Which orbitals give the best lower bound from a few operators: 6 electrons in 5 orbitals of fulminic acid with its C–N–O angle at 140°

Fulminic acid (CHNO, SMILES C#[N+][O-]), with its C–N–O angle set to 140°. Bond lengths in Å: C–N 1.15; N–O 1.18; C–H 1.04. We keep 6 electrons in 5 delocalized RHF/6-31G* orbitals, named by their main parts, and freeze the other 16. Filled in the mean field: 1 = σ(C–H), 2 = π(C–N) + p(O), 3 = π(C–N) − p(O). Empty: 4 = π*(C–N–O), 5 = σ*(C–H).

Let a_p and b_p remove an up and a down electron from orbital p, and E_pq = a_p†a_q + b_p†b_q. Then H = Σ h_pq E_pq + ½ Σ (pq|rs) (E_pq E_rs − δ_qr E_ps) is defined by these rounded integrals, with h_pq = h_qp and (pq|rs) = (qp|rs) = (rs|pq). Any others are set to zero. That can drop small repulsion integrals, apart from their mean field, which we add to h. With that and the rounding, this H is only a model of the active space. Energies are in millihartree.
h11 = −2735, h22 = −2502, h33 = −2232, h44 = −2089, h55 = −1672, h15 = −238, h23 = −111, h24 = 49, h34 = −85
(11|11) = 714, (11|22) = 284, (11|33) = 324, (11|44) = 387, (11|55) = 669, (22|22) = 514, (22|33) = 447, (22|44) = 488, (22|55) = 270, (33|33) = 464, (33|44) = 430, (33|55) = 307, (44|44) = 525, (44|55) = 364, (55|55) = 693
(12|12) = 6, (13|13) = 20, (14|14) = 31, (15|15) = 156, (23|23) = 139, (24|24) = 112, (25|25) = 4, (34|34) = 115, (35|35) = 11, (45|45) = 18
(11|15) = 26, (11|23) = 98, (11|24) = 41, (11|34) = 124, (22|15) = 52, (22|23) = −24, (22|24) = −70, (22|34) = −68, (33|15) = 62, (33|23) = −52, (33|24) = 25, (33|34) = −43, (44|15) = 80, (44|23) = 46, (44|24) = −68, (55|15) = −24, (55|23) = 92, (55|24) = 39, (55|34) = 115
(12|13) = 11, (12|14) = 12, (12|25) = 4, (12|35) = 7, (12|45) = 9, (13|14) = 24, (13|25) = 7, (13|35) = 13, (13|45) = 17, (14|25) = 9, (14|35) = 16, (14|45) = 21, (15|23) = 29, (15|24) = 13, (15|34) = 35, (23|24) = −38, (23|34) = 100, (24|34) = 28, (25|35) = 6, (25|45) = 8, (35|45) = 14

E₀ is the lowest energy of this finite-basis H for 6 electrons with total spin 0. ⟨H⟩ is linear in the moments γ_pq = ⟨E_pq⟩ and Γ(pq|rs) = ⟨E_pq E_rs⟩ − δ_qr γ_ps, the spin-free one- and two-electron reduced density matrices (RDMs). As H is real, we can take the state to be real, with γ_pq = γ_qp and Γ(pq|rs) = Γ(rs|pq) = Γ(qp|sr). Minimizing ⟨H⟩ over all values of the moments that meet a chosen set of necessary conditions is a semidefinite program, and gives a lower bound (the variational 2-RDM method, or bootstrap).

Our operators are the excitations E_pq, the triplet excitations M_pq = √6 b_p†a_q, the singlet pairs S_pq = b_q a_p + b_p a_q, the triplet pairs T_pq = √6 a_q a_p, the hole pairs S† and T†, and c_p = √2 a_p and c†. The square roots only clear fractions. Averaging a state over all directions of its spin leaves γ and Γ unchanged, so we always do so, for trial states too. Then γ and Γ determine the averages of our operators' products. Normal ordering gives
⟨E_pq†E_rs⟩ = δ_pr γ_qs + Γ(qp|rs)
⟨M_pq†M_rs⟩ = 3δ_pr γ_qs − Γ(qp|rs) − 2Γ(qs|rp)
⟨S_pq†S_rs⟩ = Γ(pr|qs) + Γ(ps|qr)
⟨T_pq†T_rs⟩ = Γ(pr|qs) − Γ(ps|qr)
For holes, add 2δ_pq w_rs + 2δ_rs w_pq − δ_ps w_rq − δ_rq w_ps to each Γ(pq|rs), where w = δ − γ.

The N-representability conditions that we impose are:
- Sum rules, two for the number of electrons and one for the total spin: Σ γ_pp = 6, Σ_r Γ(pq|rr) = 5γ_pq and Σ_r Γ(pr|rq) = −γ_pq.
- Box bounds: 0 ≤ γ_pp ≤ 2, 0 ≤ Γ(pp|qq) ≤ 4, and any other γ is within ±1 and Γ within ±2.
- ⟨A†A⟩ ≥ 0 for each single operator A above.
- The square O†O has ⟨O†O⟩ ≥ 0 for every real combination O of the operators in a chosen basis, so that their moment matrix ⟨A†B⟩ is positive semidefinite. It has a block for each type of operator, and the constant 1 counts as type E. Complete blocks give the P (S, T), Q (S†, T†) and G (E, M) conditions.

This H is small enough to diagonalize, so we do that first. To make a trial state, we take the main kets of the exact lowest state, and optimize and round their amplitudes. This trial state, which we don't normalize, gives an upper bound. In its kets, pq creates the singlet pair a_p†b_q† + a_q†b_p†, and pp creates a_p†b_p†.
ψ = 200|11 22 33⟩ − 28|11 22 44⟩ − 17|11 33 44⟩ − 15|22 33 55⟩ + 9|11 23 44⟩ + 4|13 22 45⟩ − 3|11 24 33⟩ − 3|22 33 44⟩ + 2|12 33 45⟩ + 2|22 44 55⟩ + |33 44 55⟩
Its energy is U ≈ −9398.690, and its correlation energy, counted from its first ket, is 43. The orbitals hold 1.99, 1.98, 1.96, 0.06 and 0.01 electrons. By the gap we mean U minus the lower bound, and by a gain or loss a rise or fall of the lower bound. We also solve with complete blocks beforehand, and use that bound and E₀ to judge our progress and decide when to stop.

We start with these operators in the basis:
Complete blocks: S†
The bound is then −11176.

A complete block is the same condition in any orbitals, but a few operators are not, and nor are the box bounds. We add up to 22 operators in these orbitals, and then start again in atom-centred orbitals that span the same space. To set that budget, we made a first run in each set of orbitals, not shown here. Each could go past 10 operators while its gap was still large, but had to stop once it had 22 or more. They added 22 and 24 respectively, and both were cut off with their gaps still large. We took the smallest number, but at least 10. At each step we look for single operators or small groups that would rule out the current minimizer, and shortlist them, mainly by cheap estimates that use ψ. We try each candidate by solving again, and keep the one that raises the bound most per operator. Those that we show or work through are picked afterwards: the winner, and a sample that favours large gains and violations. Choices are made before rounding, and ties or very near ties are broken arbitrarily. Gains, losses and computed bounds follow from the rounded gaps, so a very small gain or loss shows as zero. Moments, matrix entries, weights and other diagnostics are each rounded from unrounded values, so they can disagree in the last digits, or show as zero when small. Numbers are computed in floating point unless they are called proved. Proved bounds are rounded outwards, and the windows between them come from the printed numbers, as do percentages. By the minimizer we mean the optimal moments, taken near their analytic centre if they aren't unique.

The dual solution is a certificate: it writes ⟨H⟩ as the bound plus nonnegative terms, such as weighted squares. A term's slack is its value in ψ, so the slacks add up to the gap and show where the bound, or ψ, falls short. In a tight certificate, an operator's square can therefore have a large weight only if the operator nearly annihilates ψ. A certificate's split into squares isn't unique, so squares that we quote in different places can come from different splits. In tables, O combines the new operators, and perhaps some already in the basis, so that its square has a negative average at the minimizer.

Step 1. The gap is 1777. We try 22 candidates, and show 9.
The off-diagonal moments that lower the minimizer's energy most, relative to ψ, are Γ(34|55) = −2 (0.00 in ψ; coefficient 230 in ⟨H⟩, counting every term with this moment), Γ(23|34) = −2 (0.03 in ψ; coefficient 200 in ⟨H⟩) and Γ(11|23) = −2 (−0.04 in ψ; coefficient 196 in ⟨H⟩).
add | O | ⟨O†O⟩ | in ψ | gain
E23, E24 | E23 + E24 | −4.7 | 0.04 | 497
E23, E43 | E23 + 0.6 E43 | −1.7 | 0.75 | 312
M22, M34 | M22 − M34 | −4.7 | 0.13 | 327
M23, M24 | M23 + M24 | −4.8 | 0.11 | 367
M45, M54 | M45 − M54 | −10 | 0.2 | 43
T14, T25, T45 | T25 + T45 − 0.9 T14 | −21 | 0.2 | 73
T14, T35, T45 | T35 + T45 − 0.9 T14 | −21 | 0.2 | 131
T24, T34 | T24 − T34 | −7.2 | 0.31 | 238
T23†, T24† | T23† − T24† | −10 | <0.1 | 536
We keep T23† and T24†. Since T24† puts an electron into the nearly full π(C–N) + p(O), it nearly annihilates ψ, and its square averages to only 0.0006 there. The new certificate has T24† in the square of T24† − 0.75 T23†, with weight 86, and its cross terms with T24† supply −130 of the coefficient −136 of Γ(22|34) in ⟨H⟩.

Step 2. The gap is 1241. We try 22 candidates.
Terms with most slack, taking at most one from each block: 208(2 + Γ(23|34)) has 421; 116(2 − Γ(23|44)) has 236.
Off the diagonal, the energy is lowered most by Γ(34|55) = −2 (0.00 in ψ; coefficient 230 in ⟨H⟩), Γ(23|34) = −2 (0.03 in ψ; coefficient 200 in ⟨H⟩), Γ(11|23) = −2 (−0.04 in ψ; coefficient 196 in ⟨H⟩) and Γ(15|44) = −2 (0.00 in ψ; coefficient 160 in ⟨H⟩).
As a check, we then solve for each operator not yet in block T†, with these gains: T12† → 0; T13† → 0; T14† → 0; T15† → 0; T25† → 0; T34† → 710; T35† → 0; T45† → 0.
The best of these is also the best of our candidates. We keep T34†, which puts a triplet pair into π(C–N) − p(O) and π*(C–N–O). The operator T34† − 1.8 T24† puts an electron into the combination of orbitals φ3 − 1.8φ2 (where φ_p is orbital p), which already holds 1.99 electrons. So its square averages to only 0.000023 in ψ, against 0.0023 for T34† alone. The new certificate has T34† in the square of T23† + 0.99 T34† − 0.65 T24†, with weight 53, and its cross terms with T34† supply 104 of the coefficient 200 of Γ(23|34) in ⟨H⟩.

Step 3. The gap is 531. We try 22 candidates, and show 8.
Slack in each block or other part of the certificate, leaving out any that rounds to zero: box bounds 421, single operators 2, S† 108.
Off the diagonal, the energy is lowered most by Γ(34|55) = −2 (0.00 in ψ; coefficient 230 in ⟨H⟩), Γ(11|23) = −2 (−0.04 in ψ; coefficient 196 in ⟨H⟩), Γ(15|44) = −2 (0.00 in ψ; coefficient 160 in ⟨H⟩) and Γ(24|55) = −2 (0.00 in ψ; coefficient 78 in ⟨H⟩).
add | O | ⟨O†O⟩ | in ψ | gain
E15, E23 | E15 + E23 | −3.9 | 0.03 | 87
E31, E45 | E31 − E45 | −3.9 | 0.10 | 71
M21, M35 | M21 − M35 | −3.9 | 0.05 | 87
M25, M31 | M25 − 0.9 M31 | −3.4 | 0.10 | 85
M45, M54 | M45 − M54 | −11 | 0.2 | 30
T14, T25, T45 | T14 − T25 − T45 | −22 | 0.3 | 59
T12†, T14†, T25†, T35† | T12† + T25† − 0.6 T14† − 0.6 T35† | −24 | <0.1 | 186
T13†, T25† | T13† − T25† | −7.9 | 0.06 | 87
We keep T12†, T14†, T25† and T35†.

Steps 4 to 13, showing only what we keep:
step | gap | add | O | ⟨O†O⟩ | in ψ | gain
4 | 345 | T13† | T13† − T25† | −7.9 | 0.06 | 129
5 | 215.6 | T45† | T13† − 0.5 T45† | −2.6 | 1.4 | 80.2
6 | 135.4 | M35, M45 | M35 − M45 | −1.3 | 0.04 | 31.1
7 | 104.3 | M54 | M45 − M54 | −11 | 0.2 | 29.3
8 | 75.0 | M25 | M25 − M45 | −1.0 | 0.03 | 19.6
9 | 55.4 | M14 | M14 − M35 | −3.9 | <0.01 | 15.9
10 | 39.5 | M15, M55 | M55 + 0.8 M15 | −0.33 | 0.029 | 7.0
11 | 32.5 | E15, E34, E43, E51 | E34 + 0.9 E15 + 0.4 E43 + 0.4 E51 | −0.59 | 0.32 | 11.9
12 | 20.57 | M34 | M55 + 0.7 M15 − 0.7 M34 | −0.11 | 0.059 | 2.30
13 | 18.27 | E42 | E15 + 0.14 E51 + 0.1 E42 + 0.05 E43 | −0.0094 | 0.026 | 1.07

With 22 operators added, the bound is −9415.89 and the gap is 17.20.

The sum-of-squares certificate for the conditions that we chose, rounded to rational numbers and verified in exact arithmetic, proves E₀ ≥ −9415.90. These are some of its main squares:
weight | operator | slack
264 | S22† + 0.11 S33† + 0.11 S44† − 0.04 S34† + … | 0.1
208 | E15 + 0.14 E51 + 0.09 E34 + 0.06 E43 + … | 2.1
108 | E34 + 0.15 E43 + 0.05 E42 + 0.04 E51 | 0.2
To see why S22† and S44† go together, note that S22†|11 33 44⟩ = S44†|11 22 33⟩. These kets have amplitudes −17 and 200 in ψ, so they cancel in S22† + 0.085 S44†. Its square averages to 0.00001 in ψ, against 0.028 for S22† alone.
Note that E15|22 33 55⟩ = E51|11 22 33⟩. These kets have amplitudes −15 and 200 in ψ, so they cancel in E15 + 0.075 E51. Its square averages to 0.0010 in ψ, against 0.012 for E15 alone.
Note that E34|11 22 44⟩ = E43|11 22 33⟩. These kets have amplitudes −28 and 200 in ψ, so they cancel in E34 + 0.14 E43. Its square averages to 0.0047 in ψ, against 0.043 for E34 alone.

With the trial state, we have proved −9415.90 ≤ E₀ ≤ −9398.68, a window of 17.22, or 40% of ψ's correlation energy. Our earlier diagonalization gave E₀ ≈ −9399.12, so the lower bound is off by 16.78 and the upper by 0.44.

Now take atom-centred orbitals. In terms of the first set of orbitals χ, they are:
1 = sp(C→H) ≈ 0.78χ1 + 0.62χ5
2 = s(H) ≈ 0.62χ1 − 0.78χ5
3 = p(C) ≈ 0.40χ2 + 0.65χ3 + 0.64χ4
4 = p(N) ≈ 0.71χ2 + 0.22χ3 − 0.67χ4
5 = p(O) ≈ 0.57χ2 − 0.73χ3 + 0.37χ4
The integrals are rounded afresh, so E₀ may change a little:
h11 = −2553, h22 = −1855, h33 = −2320, h44 = −2362, h55 = −2145, h12 = −468, h34 = −165, h35 = 4, h45 = −156
(11|11) = 850, (11|22) = 526, (11|33) = 624, (11|44) = 332, (11|55) = 207, (22|22) = 841, (22|33) = 386, (22|44) = 227, (22|55) = 160, (33|33) = 618, (33|44) = 384, (33|55) = 231, (44|44) = 790, (44|55) = 397, (55|55) = 800
(12|12) = 13, (13|13) = 82, (14|14) = 3, (23|23) = 4, (34|34) = 7, (45|45) = 6
(11|12) = −2, (11|34) = −14, (11|35) = 10, (11|45) = −7, (22|12) = 12, (22|34) = −9, (22|35) = 3, (22|45) = −3, (33|12) = −11, (33|35) = 7, (33|45) = −8, (44|12) = −4, (44|34) = −10, (44|45) = −11, (55|34) = −8, (55|35) = 8
(13|14) = −11, (13|15) = 3, (13|23) = 3

As before, we first diagonalize H, solve with complete blocks, and make a trial state:
ψ = 100|11 34 55⟩ + 92|12 34 55⟩ + 71|11 33 55⟩ + 68|11 44 55⟩ + 67|12 33 55⟩ − 58|11 35 44⟩ + 57|12 44 55⟩ + 57|22 34 55⟩ − 55|12 35 44⟩ + 46|11 33 45⟩ + 46|22 33 55⟩ + 45|12 33 45⟩ − 35|22 35 44⟩ + 35|22 44 55⟩ + 32|22 33 45⟩ + 15|11 33 44⟩ + 15|12 33 44⟩ + 11|22 33 44⟩ + 6|13 24 55⟩ − 4|13 25 44⟩ − 4|33 44 55⟩
Its energy is U ≈ −9402.219, and its correlation energy, counted from the determinant of its most occupied natural orbitals, is 43. The orbitals hold 1.22, 0.78, 1.16, 1.14 and 1.70 electrons.

With the same starting basis, the bound is −9940.

Steps 1 to 9, showing only what we keep:
step | gap | add | O | ⟨O†O⟩ | in ψ | gain
1 | 538 | S12, S22 | S12 − S22 | −4.0 | 0.13 | 292
2 | 245.5 | S11 | S11 − 0.9 S12 | −1.1 | 0.05 | 20.8
3 | 224.7 | S33 | S22 − 0.8 S12 + 0.7 S33 | −1.5 | 0.53 | 29.3
4 | 195.4 | E31, E41, E51 | E51 − 0.9 E31 + 0.9 E41 | −7.8 | 0.74 | 44.2
5 | 151.2 | E52 | E51 − 0.9 E52 | −3.1 | 0.02 | 14.5
6 | 136.7 | E32, E42 | E32 + 0.9 E42 | −2.7 | 0.04 | 37.5
7 | 99.2 | T13, T23 | T13 − 0.9 T23 | −1.1 | 0.21 | 26.1
8 | 73.1 | T34, T35 | T34 − 0.8 T35 | −3.6 | 0.16 | 14.9
9 | 58.2 | S34, S44, S45 | S44 − 0.6 S45 − 0.5 S34 | −0.86 | 0.13 | 21.0

If a square averages to −v at the minimizer, forcing it up to zero should raise the bound by about kv²/2, where k is its stiffness. A new operator often gains more than that, since it allows other squares too. One extra solve gives the stiffness of every square: 1/k = gᵀ(∇²Φ)⁻¹g, where g is the gradient of that average with respect to the independent moments, and Φ = −μ Σ log det is the interior-point solver's barrier, summed over the blocks and scalar inequalities, at the central path's point with μ = gap/200. These estimates can be a poor guide, so we leave them out at steps where box bounds account for much of the gap.

Step 10. The gap is 37.2. We try 23 candidates, and show 9.
(a) The minimizer has Γ(35|44) = −0.97 (−0.70 in ψ; coefficient 0 in ⟨H⟩) and Γ(44|45) = 0.38 (0.32 in ψ; coefficient −22 in ⟨H⟩). For A = S44, B = S45, C = S34 and D = S55,
⟨A†A⟩ = 2Γ(44|44) = 1.12
⟨A†B⟩ = 2Γ(44|45) = 0.75, ⟨B†B⟩ = Γ(44|55) + Γ(45|54) = 1.02
⟨A†C⟩ = 2Γ(34|44) = 0.87, ⟨B†C⟩ = Γ(34|45) + Γ(35|44) = 0.00, ⟨C†C⟩ = Γ(33|44) + Γ(34|43) = 1.35
⟨A†D⟩ = 2Γ(45|45) = 0.04, ⟨B†D⟩ = 2Γ(45|55) = 1.04, ⟨C†D⟩ = 2Γ(35|45) = −0.07, ⟨D†D⟩ = 2Γ(55|55) = 2.49
So O = A − B − 0.6C + 0.4D has ⟨O†O⟩ = −0.29, against 0.16 in ψ.
Adding S55 would give the enlarged matrix the lowest eigenvalue −0.13, whose eigenvector's square has stiffness 740, which suggests a gain of 6.3. It gains 7.7.
(b) The minimizer has Γ(11|55) = 2.24 (2.08 in ψ), γ11 = 1.201, γ22 = 0.81, Γ(12|45) = 0.43, Γ(15|42) = −0.19, Γ(15|51) = −1.07, Γ(22|44) = 1.02 and Γ(24|42) = −0.53. For O = M51 + 0.6 M42,
⟨O†O⟩ = [3γ11 − 2Γ(11|55) − Γ(15|51)] + 0.36[3γ22 − 2Γ(22|44) − Γ(24|42)] − 1.2[2Γ(12|45) + Γ(15|42)] = 0.19 + 0.33 − 0.80 = −0.28, against 0.039 in ψ.
Adding M42 and M51 would give eigenvalue −0.20 and stiffness 280, so we expect 5.6. They gain 5.7.
(c) The minimizer has Γ(35|54) = −1.53 (−0.94 in ψ; coefficient 0 in ⟨H⟩) and Γ(34|55) = 2 (1.47 in ψ; coefficient −16 in ⟨H⟩). For A = T35† and B = T45†,
⟨A†A⟩ = 6 − 3γ33 − 3γ55 + Γ(33|55) − Γ(35|53) = 0.05
⟨A†B⟩ = −3γ34 + Γ(34|55) − Γ(35|54) = 1.25, ⟨B†B⟩ = 6 − 3γ44 − 3γ55 + Γ(44|55) − Γ(45|54) = 0
So O = A − B has ⟨O†O⟩ = −2.5, against less than 0.01 in ψ.
Adding T35† and T45† would give eigenvalue −1.2 and stiffness 2.5, so we expect 1.8. They gain 1.0.
Gains from other candidates: M51 and M52 → 7.5; S35 and S55 → 10.5; T15 → 1.1; T45 → 1.5; T13† and T14† → 0.9; T14† and T25† → 2.2.
We keep S55, which takes a singlet pair from p(O).

Step 11. The gap is 29.53. We try 22 candidates, and show 8.
Terms with most slack: the square of S23† + 0.88 S13† − 0.79 S25† + 0.6 S24† + … with weight 62 has 6; the square of E32 − 0.54 E31 − 0.41 E52 + 0.32 E51 + … with weight 70 has 6.
(a) The minimizer has Γ(34|55) = 2 (1.47 in ψ; coefficient −16 in ⟨H⟩). For A = S45, B = S35, C = S55 and D = S44,
⟨A†A⟩ = Γ(44|55) + Γ(45|54) = 1.081
⟨A†B⟩ = Γ(34|55) + Γ(35|54) = 0.501, ⟨B†B⟩ = Γ(33|55) + Γ(35|53) = 1.171
⟨A†C⟩ = 2Γ(45|55) = 0.947, ⟨B†C⟩ = 2Γ(35|55) = −0.873, ⟨C†C⟩ = 2Γ(55|55) = 2.72
⟨A†D⟩ = 2Γ(44|45) = 0.680, ⟨B†D⟩ = 2Γ(34|54) = 0.391, ⟨C†D⟩ = 2Γ(45|45) = 0.08, ⟨D†D⟩ = 2Γ(44|44) = 1.13
So O = A − 0.7B − 0.6C − 0.3D has ⟨O†O⟩ = −0.050, against 0.081 in ψ.
Adding S35 would give eigenvalue −0.079 and stiffness 270, so we expect 0.84. It gains 2.82.
(b) The minimizer has Γ(35|54) = −1.50 (−0.94 in ψ; coefficient 0 in ⟨H⟩), γ33 = 1.15, γ44 = 1.17, γ55 = 1.68, Γ(33|44) = 1.15, Γ(34|34) = 0.20, Γ(34|43) = 0.17, Γ(34|55) = 2 and Γ(55|55) = 1.36. For O = M55 − 0.9 M43 − 0.8 M34,
⟨O†O⟩ = [3γ55 − 3Γ(55|55)] + 0.81[3γ33 − 2Γ(33|44) − Γ(34|43)] + 0.64[3γ44 − 2Γ(33|44) − Γ(34|43)] + 3.4[Γ(34|55) + 2Γ(35|54)] − 4.32Γ(34|34) = 0.96 + 0.79 + 0.67 − 3.40 − 0.86 = −1.84, against 0.07 in ψ.
Adding M34, M43 and M55 would give eigenvalue −0.75 and stiffness 10, so we expect 2.8. They gain 1.07.
Gains from other candidates: E35 and E45 → 0.92; M13, M14 and M15 → 1.18; M13, M14 and M25 → 1.15; M35 and M45 → 0.61; T45 → 1.13; T35† and T45† → 1.21.
We keep S35, which takes a singlet pair from p(C) and p(O).

Step 12. The gap is 26.71. We try 22 candidates, and show 9.
Slack by part: box bounds 1.0, single operators 0.1, E 7.1, S 1.6, S† 13.5, T 3.4.
(a) The minimizer has Γ(35|54) = −1.51 (−0.94 in ψ; coefficient 0 in ⟨H⟩) and Γ(34|55) = 2 (1.47 in ψ; coefficient −16 in ⟨H⟩). For A = T35† and B = T45†,
⟨A†A⟩ = 6 − 3γ33 − 3γ55 + Γ(33|55) − Γ(35|53) = 0
⟨A†B⟩ = −3γ34 + Γ(34|55) − Γ(35|54) = 1.15, ⟨B†B⟩ = 6 − 3γ44 − 3γ55 + Γ(44|55) − Γ(45|54) = 0
So O = A − B has ⟨O†O⟩ = −2.3, against less than 0.01 in ψ.
Adding T35† and T45† would give eigenvalue −1.2 and stiffness 9.4, so we expect 6.8. They gain 2.14.
(b) The minimizer has Γ(35|54) = −1.51 (−0.94 in ψ; coefficient 0 in ⟨H⟩), Γ(34|55) = 2 (1.47 in ψ; coefficient −16 in ⟨H⟩), Γ(33|55) = 1.86, Γ(35|53) = −0.66, Γ(44|55) = 1.79 and Γ(45|54) = −0.71. For O = T35 − T45,
⟨O†O⟩ = [Γ(33|55) − Γ(35|53)] + [Γ(44|55) − Γ(45|54)] − 2[Γ(34|55) − Γ(35|54)] = 2.52 + 2.50 − 7.02 = −2.00, against 0.29 in ψ.
Adding T45 would give eigenvalue −1.0 and stiffness 10, so we expect 5.0. It gains 2.21.
(c) The minimizer has γ33 = 1.17, γ44 = 1.16, γ55 = 1.67, Γ(34|34) = 0.21, Γ(34|43) = 0.15 and Γ(55|55) = 1.35. For O = E55 − 0.9 E34 − 0.9 E43,
⟨O†O⟩ = [γ55 + Γ(55|55)] + 0.81[γ44 + Γ(34|43)] + 0.81[γ33 + Γ(34|43)] − 3.6Γ(34|55) + 1.62Γ(34|34) = 3.02 + 1.06 + 1.07 − 7.20 + 0.34 = −1.71, against 0.36 in ψ.
Adding E34, E43 and E55 would give eigenvalue −0.66 and stiffness 20, so we expect 4.4. They gain 1.51, though none of them helps alone.
Gains from other candidates: M13, M14 and M15 → 1.17; M13, M23 and M24 → 2.21; M34, M43 and M55 → 1.96; M35 and M45 → 1.29; T23† and T24† → 1.33; T34† and T35† → 1.01.
We keep T45, which takes a triplet pair from p(N) and p(O). The new certificate has T45 in the square of T35 − 0.82 T34 − 0.54 T45, with weight 2.5, and its cross terms with T45 supply −2.7 of the coefficient −16 of Γ(34|55) in ⟨H⟩.

Step 13. The gap is 24.50. We try 24 candidates, and show 7.
Off the diagonal, the energy is lowered most by Γ(11|34) = 1.03 (0.98 in ψ; coefficient −28 in ⟨H⟩), Γ(12|33) = 1.17 (1.12 in ψ; coefficient −22 in ⟨H⟩) and Γ(22|45) = 0.55 (0.40 in ψ; coefficient −6 in ⟨H⟩).
add | lowest eigenvector of the enlarged matrix | eigenvalue −v | eigenvector's square in ψ | k | kv²/2 | gain
M41, M51 | 0.9 M51 + 0.4 M41 | −0.0091 | 0.021 | 960 | 0.04 | 0.05
M51, M52 | 0.8 M51 − 0.6 M52 | −0.044 | 0.049 | 550 | 0.53 | 0.66
S13, S23 | 0.7 S13 − 0.7 S23 | −0.020 | 0.014 | 2700 | 0.54 | 0.80
T15 | 0.7 T23 − 0.7 T13 + 0.07 T15 | −0.013 | 0.070 | 4400 | 0.37 | 0.58
T25 | 0.7 T23 − 0.7 T13 + 0.09 T25 | −0.013 | 0.075 | 5100 | 0.43 | 0.62
T34†, T45† | 0.7 T34† + 0.7 T45† | −0.079 | 0.0009 | 66 | 0.21 | 0.20
T35†, T45† | 0.7 T35† − 0.7 T45† | −0.039 | 0.0004 | 47 | 0.04 | 0.04
We keep T25, which takes a triplet pair from s(H) and p(O).

With 21 operators added, the bound is −9426.10 and the gap is 23.88. We stop here, after trying one more step and undoing it, because its best candidate, E23, would gain only 0.03.

The sum-of-squares certificate for the conditions that we chose, rounded to rational numbers and verified in exact arithmetic, proves E₀ ≥ −9426.10. These are some of its main squares:
weight | operator | slack
194 | S12† + 0.71 S22† + 0.48 S11† + 0.03 S33† + … | 2.5
46 | S44 − 0.99 S45 − 0.84 S34 + 0.38 S35 + … | 0.6
31 | T23 − 0.96 T13 + 0.1 T25 | 4.1
The operator S12† + 0.8 S22† puts an electron into the bonding combination of sp(C→H) and s(H), φ1 + 0.8φ2, which already holds 1.99 electrons. So its square averages to only 0.017 in ψ, against 1.1 for S12† alone.

With the trial state, we have proved −9426.10 ≤ E₀ ≤ −9402.21, a window of 23.89, or 56% of ψ's correlation energy. Our earlier diagonalization gave E₀ ≈ −9402.33, so the lower bound is off by 23.77 and the upper by 0.12.

Each set of orbitals has its own trial state, and complete blocks would leave them gaps of 2.071 and 1.739. So to compare them, we give how far each gap is above that:
operators added, at most | delocalized orbitals | atom-centred orbitals
0 | 1775 | 536
4 | 529 | 193.7
9 | 133.3 | 135.0
13 | 53.3 | 71.4
18 | 30.4 | 27.79
22 | 15.13 | 22.14
The search in atom-centred orbitals stopped at 21 operators, so its column can't improve beyond that.